Gap at charge neutrality of a Dirac cone in a centred rectangular superlattice with plane group c2mm

In the infinite plane, H = σ·p + U + mσz with p = −i∇ and

U = 0
m = 0.3 + 0.8 C₁ − 0.5 C₂
C₁ = cos x cos y
C₂ = cos 2x

The coordinates are the phases of the reciprocal basis vectors b₁ and b₂, the second anticlockwise of the first, and energies are in units of ħ|b₁| times the cone's velocity. Reciprocal vectors G = (h, j) have integer entries with h + j even, and |G|² = h² + 1.5j². Number the bands in order as …, −1, 1, …, continuing from the bare cones. Bound Δ = min E₁(k) − max E₋₁(k).

Bounds, including those on ‖W‖ and |k| below, are rounded outwards (lower ones down, upper ones up). Percentages and bounds on Δ come from the printed numbers.

Subdivision and term-by-term estimates bound the two entries of W = U + mσz: −1 ≤ 0.3 + 0.8 C₁ − 0.5 C₂ ≤ 0.97 and −0.97 ≤ −0.3 − 0.8 C₁ + 0.5 C₂ ≤ 1. So ‖W‖ ≤ 1.

H has no lowest level, so a truncated matrix A gives no bound by itself. In the window |E| < 0.87, and for |k| ≤ 1.021, an omitted wave keeps a margin d = |G| − 1.021 − 1 − 0.87. If every d is positive, the omitted block of H − E has an inverse between ±1/d, even while W is being switched on. So by the Schur complement, with N states kept, bands −1 and 1 lie between levels N/2 and N/2 + 1 of A − R and the same levels of A + R, where R = Σ W|p⟩⟨p|W/d over the omitted states. A bound counts only if it falls inside the window. Where a coarse search puts the edges:

states | least d | E₋₁ at Γ, in A | certified | E₁ at Γ, in A | certified
18 | (√10 − 1.021) − 1.87 ≈ 0.27 | −0.2645 | [−0.304, −0.209] | 0.2645 | [0.209, 0.304]
46 | (√22 − 1.021) − 1.87 ≈ 1.80 | −0.26576 | [−0.26588, −0.26564] | 0.26576 | [0.26564, 0.26588]

In A, E₋₁ is too high with 18 states, and E₁ is too low with 18 states. The lattice's symmetries, with the spin turned to match and time reversed for each reflection, leave 1/4 of the zone, a quadrilateral with corners Γ = (0, 0), (1, 0), (1, 1/6) and (0, 5/6).

k | bare cones | E₋₁ | E₁
Γ | 0, 0 | [−0.266, −0.265] | [0.265, 0.266]
(1/2, 1/2) | −0.79, 0.79 | [−0.633, −0.631] | [0.631, 0.633]
(1, 0) | −1.00, 1.00 | [−0.754, −0.752] | [0.752, 0.754]
(1, 1/6) | −1.02, 1.02 | [−0.752, −0.749] | [0.749, 0.752]

A is affine in k. On a triangle, the top Ritz value of A + R in the centre's states up to band −1 is convex, and so greatest at a corner. Six triangles give E₋₁ ≤ −0.127:

corners | top Ritz value there
Γ, (1/2, 1/12), (1/2, 1/2) | −0.149, −0.477, −0.593
Γ, (1/2, 1/2), (0, 5/12) | −0.148, −0.595, −0.490
Γ, (1, 0), (1/2, 1/12) | −0.127, −0.717, −0.511
(0, 5/12), (1/2, 1/2), (0, 5/6) | −0.508, −0.568, −0.705
(1/2, 1/12), (1, 0), (1, 1/6) | −0.500, −0.743, −0.741
(1/2, 1/12), (1, 1/6), (1/2, 1/2) | −0.496, −0.719, −0.565

For E₁, add to A − R a large multiple of the projector on the centre's states up to band −1. By its rank, the least eigenvalue is still at most the level that bounds E₁. That is concave, and so least at a corner. Six triangles give E₁ ≥ 0.126:

corners | least eigenvalue there
Γ, (1/2, 1/12), (1/2, 1/2) | 0.149, 0.477, 0.592
Γ, (1/2, 1/2), (0, 5/12) | 0.147, 0.595, 0.490
Γ, (1, 0), (1/2, 1/12) | 0.126, 0.716, 0.511
(0, 5/12), (1/2, 1/2), (0, 5/6) | 0.507, 0.567, 0.704
(1/2, 1/12), (1, 0), (1, 1/6) | 0.499, 0.743, 0.741
(1/2, 1/12), (1, 1/6), (1/2, 1/2) | 0.495, 0.719, 0.564

Conversely, E₋₁ ≥ −0.26588 at Γ and E₁ ≤ 0.26588 there too, so Δ ≤ 0.53176. The slack is the distance to that, as a share of its size. Now bisect the worst cell repeatedly, each half keeping its parent's bound if that is better.

triangles | max E₋₁ ≤ | min E₁ ≥ | Δ ≥ | slack | time
6 + 6 | −0.127 | 0.126 | 0.253 | 52% | 64 ms
24 + 24 | −0.259 | 0.259 | 0.518 | 2.6% | 0.2 s
100 + 100 | −0.26564 | 0.26564 | 0.53128 | 0.090% | 1.0 s

So 0.53128 ≤ Δ ≤ 0.53176. Discarding the cells whose bounds rule them out puts the maximum within 0.032 of Γ and the minimum within 0.032 of Γ, up to symmetry.